Lower bounds from smaller clusters, for charges (+3, −3, −3, +4) of masses (5, 1.5, 1.5, 1) in a plane

Four point charges move in a continuous plane, with H = Σ pᵢ²/2mᵢ + Σᵢ<ⱼ qᵢqⱼ/rᵢⱼ and ħ = 1. Particles 1 to 4 have charges +3, −3, −3, +4 and masses 5, 1.5, 1.5, 1. E is the bottom of the spectrum, at zero total momentum, with identical particles symmetric in space. Labels such as 12 name groups of particles. Bound E by splitting H.

Bounds are rounded outwards (lower ones down, upper ones up), with each ν in the sums over pairs rounded down. Gaps, and percentages of them, come from the printed numbers.

If H is split into pieces, E is at least the sum of their ground energies. An attraction −g/r with kinetic energy νk²/2, where the momentum k is conjugate to the separation, has the ground energy −2g²/ν. An isolated pair has ν = 1/mᵢ + 1/mⱼ:
attracting pairs | g | ν | energy alone
12, 13 | 9 | 13/15 | −186.9
24, 34 | 12 | 5/3 | −172.8

Drop the repulsions (14, 23) and divide each particle's kinetic energy equally among its attractions. Rounded down, the pairs get ν₁₂ = ν₁₃ = 13/30; ν₂₄ = ν₃₄ = 5/6, so E ≥ −2[2 × 81/(13/30) + 2 × 144/(5/6)] ≥ −1438.9. Better, particle 1 gives 0.5 to 12 and 0.5 to 13; 2 gives 0.66 to 12 and 0.34 to 24; 3 gives 0.66 to 13 and 0.34 to 34; 4 gives 0.5 to 24 and 0.5 to 34. Then ν₁₂ = ν₁₃ = 0.54; ν₂₄ = ν₃₄ = 0.7266, and E ≥ −2[2 × 81/0.54 + 2 × 144/0.7266] ≥ −1392.8.

At zero total momentum p₁ can be eliminated, and any combination Σcₙpₙ with cⱼ − cᵢ = 1 (and c₁ = 0) is conjugate to the separation of i and j. A semidefinite program picks
k₁₂ = p₂ + 0.228p₃ + 0.438p₄, ν₁₂ = 0.67
k₁₃ = 0.228p₂ + p₃ + 0.438p₄, ν₁₃ = 0.67
k₂₄ = −0.354p₂ + 0.133p₃ + 0.646p₄, ν₂₄ = 1.126
k₃₄ = 0.133p₂ − 0.354p₃ + 0.646p₄, ν₃₄ = 1.126
To three decimals, Σνk² is 0.866p₂² + 0.866p₃² + 1.197p₄² + 0.399p₂·p₃ + 0.399p₂·p₄ + 0.399p₃·p₄, and twice the kinetic energy is 0.867p₂² + 0.867p₃² + 1.2p₄² + 0.4p₂·p₃ + 0.4p₂·p₄ + 0.4p₃·p₄. Unrounded, the latter minus the former is positive semidefinite. So E ≥ −2[2 × 81/0.67 + 2 × 144/1.126] ≥ −995.2.

A triple can also keep part of a repulsion. Each takes a positive part of the kinetic form, which fixes its three ν (rounded here, with their shares of the isolated values; the rest of each is spent in triples that lack that pair). Its energy is at least inf (hφ)/φ for its Hamiltonian h and any φ > 0 (Barta). Here log φ is a polynomial of 255 terms in compactified distances, and Bernstein expansions verify the infimum. With optimized shares:
123: potential −4.59/r₁₂ − 4.59/r₁₃ + 5.4/r₂₃, with ν₁₂ = 0.3903 (45%), ν₁₃ = 0.3903 (45%), ν₂₃ = 0.1604 (12%). Its pair 12 alone would have −108.0, and the triple is above −115.52.
124 (and likewise 134): potential −4.41/r₁₂ − 7.8/r₂₄ + 6/r₁₄, with ν₁₂ = 0.4370 (50%), ν₂₄ = 0.9531 (57%), ν₁₄ = 0.2062 (17%). Its pair 24 alone would have −127.7, and the triple is above −132.67.
234: potential −4.2/r₂₄ − 4.2/r₃₄ + 3.6/r₂₃, with ν₂₄ = 0.5722 (34%), ν₃₄ = 0.5722 (34%), ν₂₃ = 0.0729 (5.5%). Its pair 24 alone would have −61.66, and the triple is above −83.81.
So E ≥ −115.52 − 2 × 132.67 − 83.81 ≥ −464.7.

From above, 200 correlated Gaussians give E ≤ −393.8, in ball arithmetic. Relative to that energy:
pieces | E ≥ | gap | seconds
pairs, equal shares | −1438.9 | 265% | –
pairs, tuned shares | −1392.8 | 254% | –
pairs, mixed momenta | −995.2 | 153% | 0.02
triples | −464.7 | 18% | 150
Thus −464.7 ≤ E ≤ −393.8, from the row for triples. Triples close 88% of the gap that pairs leave.

The rest is uncertified. The triples' own trial energies add up to −457.6, so up to about 10% of their gap comes from bounding them, and the rest from the splitting. With the repulsions dropped, the best triples would give about −954. In the Gaussian state the repulsion is 172 (14) and 140 (23), or 52% of the pairs' gap of 601.4. Each triple's mean in that state exceeds its bound. The last column is the loss, relative to |E|, of the best splitting without that triple and its copies.
triple | mean | excess, over all copies | loss without it
123 | −98.61 | 16.91 | 7.3%
124 (×2) | −114.50 | 36.34 | 61%
234 | −66.18 | 17.63 | 10%

The relaxations' optimal ⟨1/r⟩, beside the Gaussian state's:
pairs | coupling | pairs' optimum | triples' optimum | Gaussians
12, 13 | −9 | 53.7 | 32 | 30.4
14 | +12 | dropped | 13 | 14.3
23 | +9 | dropped | 12 | 15.5
24, 34 | −12 | 42.6 | 25 | 23.0